Weighted clusters for the spin-1/2 Heisenberg model on the rhombohedral lattice, J = (−1, 1)

Spins 1/2 sit on the infinite rhombohedral lattice (triangular layers in ABC stacking). Its 3D cell has one site (A), and A(1,−1,0) is A shifted by (1,−1,0) cells. Each cell's six bonds form two symmetry classes:
class 1, J₁ = −1: A–A(1,−1,0), A–A(1,0,1), A–A(0,1,1) (in a layer, making sheets)
class 2, J₂ = 1: A–A(1,0,0), A–A(0,1,0), A–A(0,0,1) (between layers, making a connected net)
H = Σ J Sᵢ·Sⱼ counts each bond once, with ħ = 1. Bound the ground-state energy per site, e.

Bounds are rounded outwards (lower ones down, upper ones up), and a tiny safety margin can shift even round values. Gaps and percentages come from the printed numbers.

Let c₁, c₂ be the means of ⟨S·S⟩ over each class. Then e = −3c₁ + 3c₂. Adding angular momenta shows −c₁ ≥ −1/4 on a bond and 6c₂ ≥ −2 on a six-arm star (A, A(1,0,0), A(−1,0,0), A(0,1,0), A(0,−1,0), A(0,0,1), A(0,0,−1)). Multiplying by 3 and 0.5 and summing gives e ≥ −1.7500.

Any state bounds e from above. These repeat a unit along the given cell vectors, perhaps with commuting or disjoint gates on top, so that interval arithmetic can evaluate them on the infinite lattice.
optimized unit | repeated by | e ≤
two unentangled spins | (1,1,0) (1,0,1) (0,1,1) | −1.5 + 10⁻⁶
two spins with 12 commuting gates exp(−iθSᶻSᶻ), one a bond, in local axes | (1,1,0) (1,0,1) (0,1,1) | −1.5802
one 16-site cluster | (3,−1,0) (1,−2,1) (0,2,2) | −1.5438
one 16-site cluster joined by four 4-site gates | (3,−1,0) (1,−2,1) (0,2,2) | −1.5691

For Anderson's cluster bound, spread one cell's total couplings, −3 for c₁ and 3 for c₂, over the matching terms in a cluster, to make an operator W. Averaged over its symmetry copies, ⟨W⟩ = e in the ground state, so e ≥ λ for its lowest eigenvalue λ. The weights can be tuned, and other terms added with weights that cancel over equivalent places, since neither changes that average. These are six of 50 clusters tried with tuned weights, each the best trade-off of bound and simplicity in its size range, except V, picked as a weaker contrast:
I, a triangle with two of its 22 neighbours: A, A(1,0,0), A(0,0,−1), A(0,1,0), A(0,−1,0)
II, A with six of its twelve neighbours: A, A(1,0,0), A(−1,0,0), A(0,1,0), A(0,−1,0), A(0,0,1), A(0,0,−1)
III, a tetrahedron with six of its 24 neighbours: A, A(1,0,0), A(0,1,0), A(0,0,−1), A(1,1,1), A(1,−1,−1), A(−1,1,−1), A(−1,0,0), A(0,−1,0), A(0,0,1)
IV, A with six of its twelve neighbours and six further sites: A, A(1,0,0), A(−1,0,0), A(0,1,0), A(0,−1,0), A(0,0,1), A(0,0,−1), A(1,1,1), A(1,−1,1), A(1,−1,−1), A(−1,1,1), A(−1,1,−1), A(−1,−1,−1)
V, A with six of its twelve neighbours and six further sites: A, A(1,0,0), A(−1,0,0), A(0,1,0), A(0,−1,0), A(0,0,1), A(0,0,−1), A(2,0,0), A(−2,0,0), A(0,2,0), A(0,−2,0), A(0,0,2), A(0,0,−2)
VI, a tetrahedron with nine of its 24 neighbours and one further site: A, A(1,0,0), A(0,1,0), A(0,0,−1), A(1,1,0), A(1,0,−1), A(0,1,−1), A(1,1,−1), A(1,1,1), A(1,−1,−1), A(−1,1,−1), A(−1,0,0), A(0,−1,0), A(0,0,1)

The table has certified lower bounds on e, with the number of free weights in brackets. The gap is from a row's best bound to the best trial state's energy, relative to that energy's magnitude, 1.5802.
cluster | sites | bonds by class | equal weights | tuned weights | added pair terms | added four-site terms | gap | seconds
I | 5 | 3+4 | −1.8751 | −1.8751 (3) | none free | −1.8751 (4) | 19% | <0.1
II | 7 | 6+6 | −1.7501 | none free | none free | none free | 11% | <0.1
III | 10 | 12+6 | −1.7362 | −1.7134 (3) | −1.7109 (4) | −1.7109 (13) | 8.3% | 0.2
IV | 13 | 18+6 | −1.7299 | −1.7069 (1) | −1.7034 (3) | −1.7032 (13) | 7.8% | 0.8
V | 13 | 6+12 | −1.8930 | −1.7492 (1) | −1.7421 (2) | none free | 10% | 0.6
VI | 14 | 15+18 | −1.7534 | −1.7110 (7) | −1.6923 (13) | not run | 7.1% | 3
On VI, tuned weights close 24% of the gap from −1.7534 and added pair terms 11%. The 10 sites of III beat the 13 of V by 0.0312.

Number the sites of IV from 1 to 13. Each row's terms share its weight evenly.
for | terms | equal weight | mean in a ground state of that W | tuned weight
c₁ | 2–4, 2–7, 3–5, 3–6, 4–7, 5–6 | −1 | 0.250 | 2.4
c₁ | 2–8, 2–10, 3–11, 3–13, 4–8, 4–12, 5–9, 5–13, 6–9, 6–11, 7–10, 7–12 | −2 | 0.241 | −5.4
c₂ | 1–2, 1–3, 1–4, 1–5, 1–6, 1–7 | 3 | −0.332 | 3
Equal weights let c₁ be 0.241 on 2–8 but 0.250 on the equivalent 2–4. Tuning gives these two terms the weights −0.45 and 0.40, and both means become 0.243 in a mixture of the tuned W's lowest states. For total Sᶻ = 5/2, 7/2, 9/2, 11/2, 13/2, W's lowest levels are −1.7077, −1.7077, −1.7077, −1.7068, 0.0000, and no other sector goes below the least of them. With these rounded weights, interval Cholesky factorization proves W ≥ −1.7077, so e ≥ −1.7077. The table's −1.7069 comes from a separate certificate, with the weights tuned to seven decimals.

That optimum still tells apart operators that the lattice makes equivalent. Added terms equalize the set below, the best of up to four tried, using one of the two further free weights.
added terms | mean beforehand | weight
S·S on 2–5, 2–6, 3–4, 3–7, 4–6, 5–7 | 0.245 | 2.01
S·S on 2–9, 3–12, 4–11, 5–10, 6–8, 7–13 | 0.242 | −2.01
The three earlier weights are now 1.07, −4.07, 3. With this rounding, W ≥ −1.7034, so e ≥ −1.7034, a gain of 0.0043.

The best lower bound is the table's entry for VI with added pair terms, whose certificate isn't printed. So −1.6923 ≤ e ≤ −1.5802, which is 0.0802 to 0.1923 below the unentangled state's −1.5. Quantum Monte Carlo on 1000 sites at temperature 1/40 gives an uncertified −1.5929 ± 0.0002, 89% of the way from the lower bound to the upper.
uncertified mean | optimum of cluster VI | best trial state | difference × coefficient in e
c₁ | 0.2455 | 0.2389 | 0.0198
c₂ | −0.3185 | −0.2878 | 0.0921
The last column adds up to 0.1119, which differs from cluster VI's gap of 0.1121 owing to rounding.

Retuning cluster IV, without added terms, at other values of J₂ gives these bounds, beside its uncertified means:
J₂ | e ≥ | c₁ | c₂
0.25 | −0.9802 | 0.25 | −0.32
0.5 | −1.2200 | 0.25 | −0.32
0.75 | −1.4628 | 0.24 | −0.32
1.25 | −1.9518 | 0.24 | −0.33
1.5 | −2.1970 | 0.24 | −0.33
2 | −2.6883 | 0.24 | −0.33
Used as a trial state at another J₂, the original ground state has energy e + (3c₂)(J₂ − 1), which can't be below that row's bound. Since e ≤ −1.5802, J₂ = 2 gives c₂ ≥ (−2.6883 + 1.5802)/3 ≥ −0.370 and J₂ = 0.25 gives c₂ ≤ (−0.9802 + 1.5802)/(−2.25) ≤ −0.266.